The Neumann gap of a polyomino of 14 squares

· · · A · · · ·
B · · C · D E F
G H I J K L · ·
· · · M · N · ·

With ∂ψ/∂n = 0 on the boundary of these 14 unit squares, the continuum −∇² has λ₁ = 0. Bound λ₂. Where is its eigenfunction steepest?

Bounds are rounded outwards (lower ones down, upper ones up). Widths come from the printed bounds.

Let m be the mean of ψ on a square. Over adjacent pairs, Σ(m − m′)² ≤ ∫|∇ψ|², and the variance within the squares is at most ∫|∇ψ|²/π². Adding the variances between and within them gives 1/λ₂ ≤ 1/a + 1/π², where a is the gap of the squares' graph Laplacian.

The graph is a tree. Join every pair of squares by its path. By Cauchy–Schwarz, 14/a is at most the largest total length of the paths through one link.

link | smaller side | sizes | each side's summed distances to it | total length
JK | DEFKLN | 6, 8 | 12, 14 | 6×8 + 8×12 + 6×14 = 228
KL | DEFLN | 5, 9 | 7, 22 | 5×9 + 9×7 + 5×22 = 218
IJ | BGHI | 4, 10 | 6, 22 | 4×10 + 10×6 + 4×22 = 188
DL | DEF | 3, 11 | 3, 32 | 3×11 + 11×3 + 3×32 = 162
HI | BGH | 3, 11 | 3, 32 | 3×11 + 11×3 + 3×32 = 162
DE | EF | 2, 12 | 1, 43 | 2×12 + 12×1 + 2×43 = 122
GH | BG | 2, 12 | 1, 43 | 2×12 + 12×1 + 2×43 = 122
CJ | AC | 2, 12 | 1, 29 | 2×12 + 12×1 + 2×29 = 94
BG | B | 1, 13 | 0, 55 | 13 + 55 = 68
EF | F | 1, 13 | 0, 55 | 13 + 55 = 68
AC | A | 1, 13 | 0, 41 | 13 + 41 = 54
LN | N | 1, 13 | 0, 37 | 13 + 37 = 50
JM | M | 1, 13 | 0, 31 | 13 + 31 = 44

So a ≥ 7/114 and λ₂ ≥ 0.0610. The Laplacian has the diagonal (1, 1, 2, 2, 2, 1, 2, 2, 2, 4, 2, 3, 1, 1). With 0.0913 taken off it, the pivots are 0.909, 0.909, 0.808, 1.91, 1.38, 0.187, 0.808, 0.671, 0.419, 0.287, −1.58, 2.05, 2.75, 0.00010. Only K's is negative, so a > 0.0913 and λ₂ ≥ 0.0904. From above, try a bilinear ψ with these corner values:

  ·   ·   ·   3   3   ·   ·   ·   ·
 21  21   ·   3   3 −14 −15 −18 −19
 20  19  12   5   0 −10 −14 −18 −19
 20  18  12   5   0  −9 −11   ·   ·
  ·   ·   ·   2   3 −11 −10   ·   ·

Summed from A to N, ∫|∇ψ|² = (0 + 16 + 64 + 84 + 76 + 6 + 16 + 256 + 294 + 150 + 544 + 82 + 60 + 12)/6 = 830/3, ∫ψ² = (324 + 14770 + 298 + 6360 + 9544 + 12324 + 13348 + 8500 + 2748 + 300 + 1084 + 4396 + 246 + 3786)/36 = 19507/9 and ∫ψ = 0. Without its mean, ψ gives λ₂ ≤ 0.128. On triangles of diameter h, Crouzeix–Raviart elements with Liu's correction, and conforming linear ones, give these lower and upper bounds:

h | edges | lower | upper | width/upper | time
1 | 99 | 0.099 | 0.130 | 24% | 10 ms
1/2 | 366 | 0.107 | 0.120 | 11% | 20 ms
1/4 | 1404 | 0.1107 | 0.1156 | 4.2% | 40 ms
1/8 | 5496 | 0.1121 | 0.1141 | 1.8% | 0.3 s (also bounding λ₃ to λ₆)

As the last mesh also gives λ₃ ≥ 0.267, the level is simple. An accurate trial state spends these percentages of its kinetic energy in each square, uncertified:

 ·  ·  · <1  ·  ·  ·  ·
 1  ·  ·  2  ·  6  4  1
 2 11 18 14 29  9  ·  ·
 ·  ·  ·  2  ·  1  ·  ·

I, J and K take 61% of it, on 21% of the area.